Slicing a valley into transverse oscillators

(a) A particle in two dimensions has H = −∇² + V with V = 3x⁴ − 2x² + (x⁴/2 + 3)²y² (ħ²/2m = 1). E₀ is its lowest energy. Bound E₀ from below by solving for y at fixed x, and from above by a trial state.
(b) As in (a), with V = 3x⁴ − 2x² + (x⁴ + 3)²y².
(c) As in (a), with V = 3x⁴ − 2x² + (2x⁴ + 3)²y².

Bounds are rounded outwards (lower ones down, upper ones up). Gaps and percentages come from the rounded numbers as printed.

(a) At fixed x the y oscillator has energy at least x⁴/2 + 3. So E₀ is at least the lowest level of a particle on the line, for which now V = 7x⁴/2 − 2x² + 3. Its ground state is even, so work on x > 0. For real W(x), integrating ‖ψ′ + Wψ‖² by parts gives H = A†A + U, with A = d/dx + W and U = V + W′ − W² (W(0) = 0 leaves no boundary term). As A†A ≥ 0, E₀ ≥ inf U, and a number lies under U if the difference can be written with no negative term.

With W = ax, U = 7x⁴/2 − (a² + 2)x² + a + 3, and inf U is largest near a = 1.09. For W = x,
  W′ = 1 and W² = x²
  U = 7x⁴/2 − 3x² + 4
  U − 47/14 = 7x⁴/2 − 3x² + 9/14 = (7/2)(x² − 3/7)² ≥ 0
so E₀ ≥ 47/14 > 3.357.

With W = bx² + ax, U = (7/2 − b²)x⁴ − 2abx³ − (a² + 2)x² + 2bx + a + 3, and inf U is largest near a = 0.858 and b = 0.890. For W = x² + 5x/6,
  W′ = 2x + 5/6 and W² = x⁴ + 5x³/3 + 25x²/36
  U = 5x⁴/2 − 5x³/3 − 97x²/36 + 2x + 23/6
  U − 23/6 = 5x⁴/2 − 5x³/3 − 97x²/36 + 2x = x(x − 4/5)²(5x/2 + 1/3) + 2x(x − 677/720)² + 191x/10368 ≥ 0
so E₀ ≥ 23/6 > 3.833.

Upper bound, in the plane. Under ψ², let x and y be independent Gaussians with variances α and β, and means 0. The Gaussian has ⟨H⟩ = 1/(4α) + 1/(4β) + 9α² − 2α + β(105α⁴/4 + 9α² + 9), and α = 1/4 and β = 1/6 give E₀ ≤ 1 + 3/2 + 1/16 + 3299/2048 = 8547/2048 < 4.174.

So 3.833 ≤ E₀ ≤ 4.174, a gap of 7.7% of the zero-point energy (4.43). Numerically (uncertified) E₀ ≈ 4.0921. On the same scale the lower bounds 3.357 and 3.833 miss it by 17% and 5.8%, and the upper by 1.8%. The problem on the line has its level near 4.0876, so slicing causes 1.7% of the best lower bound's miss.

(b) At fixed x the y oscillator has energy at least x⁴ + 3. So E₀ is at least the lowest level of a particle on the line, for which now V = 4x⁴ − 2x² + 3.

With W = ax, U = 4x⁴ − (a² + 2)x² + a + 3, and inf U is largest near a = 1.18. For W = x,
  W′ = 1 and W² = x²
  U = 4x⁴ − 3x² + 4
  U − 55/16 = 4x⁴ − 3x² + 9/16 = 4(x² − 3/8)² ≥ 0
so E₀ ≥ 55/16 > 3.43.

With W = bx² + ax, U = (4 − b²)x⁴ − 2abx³ − (a² + 2)x² + 2bx + a + 3, and inf U is largest near a = 0.953 and b = 0.927. For W = x² + 11x/12,
  W′ = 2x + 11/12 and W² = x⁴ + 11x³/6 + 121x²/144
  U = 3x⁴ − 11x³/6 − 409x²/144 + 2x + 47/12
  U − 47/12 = 3x⁴ − 11x³/6 − 409x²/144 + 2x = x(x − 3/4)²(3x + 5/3) + x(x − 73/72)² + 179x/5184 ≥ 0
so E₀ ≥ 47/12 > 3.91.

Upper bound, in the plane. The Gaussian has ⟨H⟩ = 1/(4α) + 1/(4β) + 9α² − 2α + β(105α⁴ + 18α² + 9), and α = 1/4 and β = 1/6 give E₀ ≤ 1 + 3/2 + 1/16 + 899/512 = 2211/512 < 4.32.

So 3.91 ≤ E₀ ≤ 4.32, a gap of 9.1% of the zero-point energy (4.53). Numerically (uncertified) E₀ ≈ 4.200. On the same scale the lower bounds 3.43 and 3.91 miss it by 17% and 6.4%, and the upper by 2.6%. The problem on the line has its level near 4.188, so slicing causes 4.1% of the best lower bound's miss.

(c) At fixed x the y oscillator has energy at least 2x⁴ + 3. So E₀ is at least the lowest level of a particle on the line, for which now V = 5x⁴ − 2x² + 3.

With W = ax, U = 5x⁴ − (a² + 2)x² + a + 3, and inf U is largest near a = 1.33. For W = x,
  W′ = 1 and W² = x²
  U = 5x⁴ − 3x² + 4
  U − 71/20 = 5x⁴ − 3x² + 9/20 = 5(x² − 3/10)² ≥ 0
so E₀ ≥ 71/20 = 3.55.

With W = bx² + ax, U = (5 − b²)x⁴ − 2abx³ − (a² + 2)x² + 2bx + a + 3, and inf U is largest near a = 1.11 and b = 0.995. For W = x² + 9x/8,
  W′ = 2x + 9/8 and W² = x⁴ + 9x³/4 + 81x²/64
  U = 4x⁴ − 9x³/4 − 209x²/64 + 2x + 33/8
  U − 49/12 = 4x⁴ − 9x³/4 − 209x²/64 + 2x + 1/24 = (x − 3/4)²(4x² + 15x/4 + 2/27) + 61x²/1728 + x/576 ≥ 0
so E₀ ≥ 49/12 > 4.08.

Upper bound, in the plane. The Gaussian has ⟨H⟩ = 1/(4α) + 1/(4β) + 9α² − 2α + β(420α⁴ + 36α² + 9), and α = 1/5 and β = 3/20 give E₀ ≤ 5/4 + 5/3 − 1/25 + 4167/2500 = 8519/1875 < 4.55.

So 4.08 ≤ E₀ ≤ 4.55, a gap of 10% of the zero-point energy (4.72). Numerically (uncertified) E₀ ≈ 4.387. On the same scale the lower bounds 3.55 and 4.08 miss it by 18% and 6.5%, and the upper by 3.5%. The problem on the line has its level near 4.359, so slicing causes 9.1% of the best lower bound's miss.